Density-matrix bounds for the phosphinomethyl cation (H₂CPH₂⁺) as the C–P bond stretches, (8e, 8o)

The model geometry is planar C2v, with these bond lengths in Å: C–P 1.63; C–H1, C–H2 1.09; P–H3, P–H4 1.40. Angles: H1–C–P 121°, H3–P–C 121°. From there C–P is set to r = 1.4, 1.63, 2, 2.4, 2.8, 3.3 and 4.1 Å, the pieces moving rigidly. At each point H is the Coulomb Hamiltonian of 8 electrons in the 8 natural orbitals of a ¹A₁ CASSCF/def2-SVP solution, with 8 inner orbitals (5 a₁, 1 b₁, 2 b₂) kept full. This finite model is defined by its integrals in double precision, and its lower bounds say nothing about the continuum.

Orbitals at 1.63 Å (C2v labels; main atomic weights):
1 (a₁): σ(C–P, P–H); P 3s 57%, H3/H4 1s 19%
2 (b₂): σ(P–H); H3/H4 1s 49%, P 3p 47%
3 (a₁): σ(C–P); P 3p 43%, C 2p 28%
4 (b₁): π(C–P); P 3p 57%, C 2p 42%
5 (b₁): π*(C–P); C 2p 57%, P 3p 42%
6 (a₁): σ*(C–P, P–H); H3/H4 1s 38%, P 3s 38%
7 (a₁): σ*(C–P); P 3p 52%, H3/H4 1s 19%
8 (b₂): σ*(P–H); H3/H4 1s 48%, P 3p 46%

E(r) is H's lowest singlet eigenvalue, in millihartree (mEh) from −380.472 hartree. The correlation energy will mean its depth below the restricted Hartree–Fock solution of H that is reached from Φ, the closed-shell determinant of these orbitals with most weight in that state. How do the lower bounds hold up along this path, and do MP2 or coupled cluster fall below them?

Energy bounds are rounded outwards (lower ones down, upper ones up), and MP2, CCSD and CCSD(T) energies towards E. The bounds' gaps, and the percentages that follow, come from the printed numbers.

⟨H⟩ is linear in the one- and two-electron density matrices (the moments), so its minimum under conditions that every state obeys is a lower bound, here certified in interval arithmetic. The minimizing moments are called the optimum. With annihilators a, occupations n = a†a and their total N, ⟨B†B⟩ ≥ 0 for any linear combination B of monomials aa (D), a†a† (Q) or a†a (G). For aaa (T1) or a†aa (T2), the three-electron terms cancel in ⟨B†B + BB†⟩ ≥ 0. The moments are spin-invariant, and obey the sum rules ⟨X(N − 8)⟩ = ⟨XS_z⟩ = 0 for X = 1 or a†a.

Full CI gives the trial state Ψ (¹A₁), which is numerically exact, so the gaps below are the lower bounds' own slack.
r | natural occupations | weight of Φ | correlation energy | E ≤
1.4 Å | 1.99 1.98 1.98 1.94 0.06 0.03 0.02 0.01 | 0.94 | 75.8 | −13.403
1.63 Å | 1.98 1.97 1.97 1.90 0.10 0.04 0.02 0.02 | 0.92 | 89.1 | −89.308
2 Å | 1.98 1.97 1.95 1.79 0.20 0.06 0.02 0.02 | 0.85 | 118 | −44.053
2.4 Å | 1.98 1.97 1.88 1.57 0.42 0.13 0.03 0.02 | 0.72 | 156 | 32.977
2.8 Å | 1.98 1.97 1.75 1.30 0.69 0.25 0.03 0.02 | 0.55 | 183 | 83.25
3.3 Å | 1.98 1.97 1.48 1.11 0.89 0.52 0.03 0.02 | 0.37 | 243 | 114.15
4.1 Å | 1.98 1.97 1.15 1.02 0.98 0.85 0.03 0.02 | 0.23 | 244 | 127.98

Lower bounds, with each gap as a share of the correlation energy:
r | DQ | DQG | DQG+T1 | DQG+T1+T2
1.4 Å | −180.1 (220%) | −28.03 (19%) | −16.94 (4.7%) | −13.607 (0.27%)
1.63 Å | −288.7 (224%) | −105.65 (18%) | −93.52 (4.7%) | −89.612 (0.34%)
2 Å | −343 (253%) | −63.63 (17%) | −50.07 (5.1%) | −44.796 (0.63%)
2.4 Å | −429 (296%) | 9.5 (15%) | 24.55 (5.4%) | 31.298 (1.1%)
2.8 Å | −499 (318%) | 57.6 (14%) | 73.53 (5.3%) | 80.90 (1.3%)
3.3 Å | −557 (276%) | 86.4 (11%) | 103.67 (4.3%) | 110.39 (1.5%)
4.1 Å | −619 (306%) | 97.9 (12%) | 115.72 (5.0%) | 121.00 (2.9%)
mean seconds | 0.08 | 0.2 | 0.3 | 2.0

Next is the DQG optimum, uncertified. An eigenvalue is the least value of a condition's mean square over B with coefficients of norm 1 (– if above −10⁻⁵). At 4.1 Å another singlet is so close that the optimum may resemble a mixture of states.
r | DQG gap | largest difference from Ψ's occupations | T1 eigenvalue | T2 eigenvalue | gap closed by T1
1.4 Å | 14.627 | 0.0077 | −0.0077 | −0.012 | 76%
1.63 Å | 16.342 | 0.011 | −0.0093 | −0.014 | 74%
2 Å | 19.577 | 0.014 | −0.012 | −0.019 | 69%
2.4 Å | 23.477 | 0.030 | −0.022 | −0.034 | 64%
2.8 Å | 25.65 | 0.070 | −0.039 | −0.055 | 62%
3.3 Å | 27.75 | 0.15 | −0.064 | −0.094 | 62%
4.1 Å | 30.08 | 0.28 | −0.060 | −0.069 | 59%

At 1.63 Å, Ψ has the leading weights |22220000⟩ 0.919, |22202000⟩ 0.038, |22111010⟩ 0.0055 (digits are occupations of that point's natural orbitals, in order). The DQG optimum violates T1, for example on orbitals 1 [σ(C–P, P–H)], 4 [π(C–P)], 5 [π*(C–P)], 6 [σ*(C–P, P–H)] and 7 [σ*(C–P)]. Take B₁ = a₇↑a₆↑a₄↓ and B₂ = a₇↑a₅↑a₁↓ (braces are anticommutators).
rounded mean of | Ψ | DQG
{B₁†, B₁} = n₄↓n₆↑n₇↑ + (1−n₄↓)(1−n₆↑)(1−n₇↑) = 1 − n₄↓ − n₆↑ − n₇↑ + n₄↓n₆↑ + n₄↓n₇↑ + n₆↑n₇↑ | 0.0418 | 0.0422
{B₂†, B₂} = n₁↓n₅↑n₇↑ + (1−n₁↓)(1−n₅↑)(1−n₇↑) | 0.0057 | 0.0005
{B₁†, B₂} = [n₇↑ + (1−n₇↑)]a†₄↓a†₆↑a₅↑a₁↓ = a†₄↓a†₆↑a₅↑a₁↓ | −0.0086 | −0.0126
In the last column the cross term's size exceeds the Cauchy–Schwarz limit √(0.0422×0.0005) = 0.0046. For B = B₁ + 3B₂, ⟨B†B + BB†⟩ = 0.0422 + 9×0.0005 − 6×0.0126 = −0.0289, against 0.0415 in Ψ. Alone, this 2×2 block gives E ≥ −105.49, closing 1.0% of the gap.

That optimum also violates T2, for example on orbitals 1 [σ(C–P, P–H)], 4 [π(C–P)], 5 [π*(C–P)] and 6 [σ*(C–P, P–H)]. Take B₁ = a†₁↓a₆↑a₅↑, B₂ = a†₆↓a₅↑a₁↑ and B₃ = a†₅↓a₅↑a₄↑.
rounded mean of | Ψ | DQG
{B₁†, B₁} = (1−n₁↓)n₅↑n₆↑ + n₁↓(1−n₅↑)(1−n₆↑) = n₁↓ − n₁↓n₅↑ − n₁↓n₆↑ + n₅↑n₆↑ | 0.9336 | 0.9386
{B₂†, B₂} = n₁↑n₅↑(1−n₆↓) + (1−n₁↑)(1−n₅↑)n₆↓ | 0.0447 | 0.0397
{B₃†, B₃} = n₄↑n₅↑(1−n₅↓) + (1−n₄↑)(1−n₅↑)n₅↓ | 0.0036 | 0.0050
{B₁†, B₂} = [n₅↑ + (1−n₅↑)]a†₆↑a†₆↓a₁↓a₁↑ = a†₆↑a†₆↓a₁↓a₁↑ | −0.0301 | −0.0022
{B₁†, B₃} = [n₅↑ + (1−n₅↑)]a†₅↓a†₆↑a₄↑a₁↓ = a†₅↓a†₆↑a₄↑a₁↓ | −0.0341 | −0.0600
{B₂†, B₃} = −[n₅↑ + (1−n₅↑)]a†₁↑a†₅↓a₆↓a₄↑ = −a†₁↑a†₅↓a₆↓a₄↑ | 0.0086 | 0.0126
For B = B₁ − 3B₂ + 11B₃, the last column gives ⟨B†B + BB†⟩ = 0.9386 + 9×0.0397 + 121×0.0050 + 6×0.0022 − 22×0.0600 − 66×0.0126 = −0.2375, against 0.6343 in Ψ. Alone, this 3×3 block gives E ≥ −105.52, closing 0.8% of the gap.

At 4.1 Å, where the DQG gap is largest in mEh, Ψ has the leading weights |22111100⟩ 0.235, |22220000⟩ 0.229, |22202000⟩ 0.215. The DQG optimum violates T1, for example on orbitals 3 [σ(C–P)], 4 [π(C–P)] and 5 [π*(C–P)]. Take B₁ = a₅↓a₅↑a₃↑, B₂ = a₄↓a₄↑a₃↑ and B₃ = a₅↓a₄↑a₃↑.
rounded mean of | Ψ | DQG
{B₁†, B₁} = n₃↑n₅↑n₅↓ + (1−n₃↑)(1−n₅↑)(1−n₅↓) = 1 − n₃↑ − n₅↑ − n₅↓ + n₃↑n₅↑ + n₃↑n₅↓ + n₅↑n₅↓ | 0.374 | 0.331
{B₂†, B₂} = n₃↑n₄↑n₄↓ + (1−n₃↑)(1−n₄↑)(1−n₄↓) | 0.381 | 0.268
{B₃†, B₃} = n₃↑n₄↑n₅↓ + (1−n₃↑)(1−n₄↑)(1−n₅↓) | 0.040 | 0.013
{B₁†, B₂} = [n₃↑ + (1−n₃↑)]a†₅↑a†₅↓a₄↓a₄↑ = a†₅↑a†₅↓a₄↓a₄↑ | −0.377 | −0.277
{B₁†, B₃} = [n₃↑n₅↓ − (1−n₃↑)(1−n₅↓)]a†₅↑a₄↑ = −(1 − n₃↑ − n₅↓)a†₅↑a₄↑ | 0.000 | 0.047
{B₂†, B₃} = [n₃↑n₄↑ − (1−n₃↑)(1−n₄↑)]a†₄↓a₅↓ = −(1 − n₃↑ − n₄↑)a†₄↓a₅↓ | 0.000 | 0.011
For B = B₁ + B₂ − B₃, the last column gives ⟨B†B + BB†⟩ = 0.331 + 0.268 + 0.013 − 2×0.277 − 2×0.047 − 2×0.011 = −0.058, against 0.041 in Ψ. Alone, this 3×3 block gives E ≥ 98.1, closing 0.7% of the gap.

That optimum also violates T2, for example on orbitals 3 [σ(C–P)], 4 [π(C–P)] and 5 [π*(C–P)]. Take B₁ = a†₃↓a₅↑a₃↑ and B₂ = a†₃↓a₄↑a₃↑.
rounded mean of | Ψ | DQG
{B₁†, B₁} = n₃↑(1−n₃↓)n₅↑ + (1−n₃↑)n₃↓(1−n₅↑) = n₃↓ − n₃↑n₃↓ + n₃↑n₅↑ − n₃↓n₅↑ | 0.043 | 0.059
{B₂†, B₂} = n₃↑(1−n₃↓)n₄↑ + (1−n₃↑)n₃↓(1−n₄↑) | 0.041 | 0.017
{B₁†, B₂} = [n₃↑(1−n₃↓) − (1−n₃↑)n₃↓]a†₅↑a₄↑ = (n₃↑ − n₃↓)a†₅↑a₄↑ | 0.000 | 0.049
In the last column the cross term's size exceeds the Cauchy–Schwarz limit √(0.059×0.017) = 0.032. For B = B₁ − B₂, ⟨B†B + BB†⟩ = 0.059 + 0.017 − 2×0.049 = −0.022, against 0.084 in Ψ. Alone, this 2×2 block gains next to nothing.

MP2, CCSD (iterated from the CISD amplitudes) and CCSD(T) are floating-point values for the same H, on the restricted Hartree–Fock solution that Φ relaxes to. A value below a lower bound is marked with the first rung that shows it. A – means that the method was not run, the reference being too poor, or did not converge. Unmarked values lie above E.
r | HOMO–LUMO gap (hartree) | MP2 | CCSD | CCSD(T)
1.4 Å | 0.65 | 8.7 | −12.94 | −13.239
1.63 Å | 0.52 | −63.4 | −88.51 | −88.98
2 Å | 0.38 | −9.2 | −40.9 | −43.37
2.4 Å | 0.30 | 103.4 | 44.4 | 18.9 < DQG+T1
2.8 Å | 0.28 | 220.3 | 103.9 | −18.7 < DQG
3.3 Å | 0.18 | 305.7 | 133.2 | 103.0 < DQG+T1
4.1 Å | 0.14 | 338.1 | – | –
CCSD(T) is below this H's exact energy at 2.4 Å, 2.8 Å and 3.3 Å, at 2.8 Å by at least 80.90 − (−18.7) = 99.6 mEh (54% of the correlation energy).

One point's lower bound and another's upper bound enclose E(4.1 Å) − E(1.63 Å), which the trial energies put at 217.288.
conditions | at least | at most | width over that
DQG | 97.9 − (−89.308) = 187.208 | 127.98 − (−105.65) = 233.63 | 21%
DQG+T1 | 115.72 − (−89.308) = 205.028 | 127.98 − (−93.52) = 221.5 | 7.6%
DQG+T1+T2 | 121.00 − (−89.308) = 210.308 | 127.98 − (−89.612) = 217.592 | 3.4%
DQG proves that 1.63 Å is the lowest of these points in this orbital space, whereas DQ cannot rule out 1.4 Å, 2 Å, 2.4 Å, 2.8 Å, 3.3 Å or 4.1 Å.